Extinction rate of branching run-and-tumble particles

Each site of an infinite chain is empty (0) or holds a particle (moving right, R, or left, L). Strings of adjacent sites change as follows:
R → 0 and L → 0 at rate 1 each
R0 → 0R and 0L → L0 at rate 0.5 each
R → L and L → R at rate 2 each
R0 → RR and 0L → LL at rate 0.5 each
RL → 00 at rate 0.5
Bound the gap α above the empty state: the supremum of the rates at which the mean particle number decays exponentially from every finite start.

Bounds are rounded outwards (lower ones down, upper ones up). Percentages come from the printed bounds.

Let [w] count the occurrences of a pattern w, with * for any site, and let a prime denote the expected rate of change. Empty sites can be eliminated, as in [R0] = [R] − [RL] − [RR]. Then
[L]′ = −2.5[L] + 2[R] − 0.5[LL] − [RL]
[R]′ = 2[L] − 2.5[R] − [RL] − 0.5[RR]
[LL]′ = 0.5[L] − 7[LL] + 2[LR] + 1.5[RL] + [L*L] − 0.5[LLL] − [LRL]
[LR]′ = 2[LL] − 7[LR] + 2[RR] + 0.5[LLR] + 0.5[LRR]
[RL]′ = 2[LL] − 6.5[RL] + 2[RR] + 2[R*L] − 2[RLL] − 2[RRL]
[RR]′ = 0.5[R] + 2[LR] + 1.5[RL] − 7[RR] + [R*R] − [RLR] − 0.5[RRR]

Lower bounds. These equations need not close. It is enough to find a combination F, at least a multiple of the particle number, with F′ ≤ −γF in every finite configuration; then α ≥ γ.
- F = [L] + [R] has F′ = −0.5[L] − 0.5[R] − 0.5[LL] − 2[RL] − 0.5[RR]. On the configurations R, L, RR, RL, LR, LL, −F′/F is 0.50, 0.50, 0.75, 1.50, 0.50, 0.75. In general −F′ − 0.5F = 0.5[RR] + 2[RL] + 0.5[LL] ≥ 0, so α ≥ 0.5.
- F = 100[L] + 100[R] − 29[LL] − 18[LR] − 49[RL] − 29[RR] = 62[R] + 71[L] + 18[0R] + 29[0L] + 20[R0] + 9[RR] has F′ = −64.5[L] − 64.5[R] + 19[LL] + 10[LR] + 31.5[RL] + 19[RR] − 29[L*L] + 14.5[LLL] − 9[LLR] + 29[LRL] − 9[LRR] − 98[R*L] − 29[R*R] + 98[RLL] + 29[RLR] + 98[RRL] + 14.5[RRR]. On the configurations R, L, RR, RL, LR, LL, −F′/F is 0.65, 0.65, 0.64, 0.65, 0.65, 0.64. In general −F′ − 0.64F = 0.21[R] + 0.28[L] + 0.14[R0] + 1.89[LR] + 0.15[0R0] + 0.15[0RL] + 0.22[0L0] + 29[R0R] + 98[R0L] + 14.35[RRR] + 0.22[RL0] + 29[L0L] + 8.85[LRR] + 8.78[LLR] + 14.28[LLL] ≥ 0, so α ≥ 0.64.

Upper bounds. Ending the process once its particles span more than 2 sites only speeds the decay. The shapes R, L, RR, RL, LR, LL then have the generator G = [[−3.5,2,0.5,0,0,0], [2,−3.5,0,0,0,0.5], [2,0,−7,2,2,0], [1,1,2,−6.5,0,2], [1,1,2,0,−8,2], [0,2,0,2,2,−7]]. The vector f = (30, 30, 29, 32, 25, 29) has −Gf = (30.5, 30.5, 29, 32, 24, 29) ≤ 1.02f, so α ≤ 1.02. Widths 1, 2, 3, 5, 7 with f optimized give 1.50, 1.02, 0.831, 0.711, 0.680 (the last in 2 s).

An F with F′ ≥ −γF likewise gives α ≤ γ. Linear programs over the patterns up to each length, verified in integers, give:
length | α ≥ | α ≤ | seconds
1 | 0.500 | 1.50 | 0.2
2 | 0.645 | 0.944 | 0.2
3 | 0.663 | 0.784 | 0.3
4 | 0.667 | 0.723 | 0.8
5 | 0.667 | 0.695 | 9.9

So 0.667 ≤ α ≤ 0.680, a width of 1.9% of the upper bound. Counts of single sites reach 74% of the upper bound.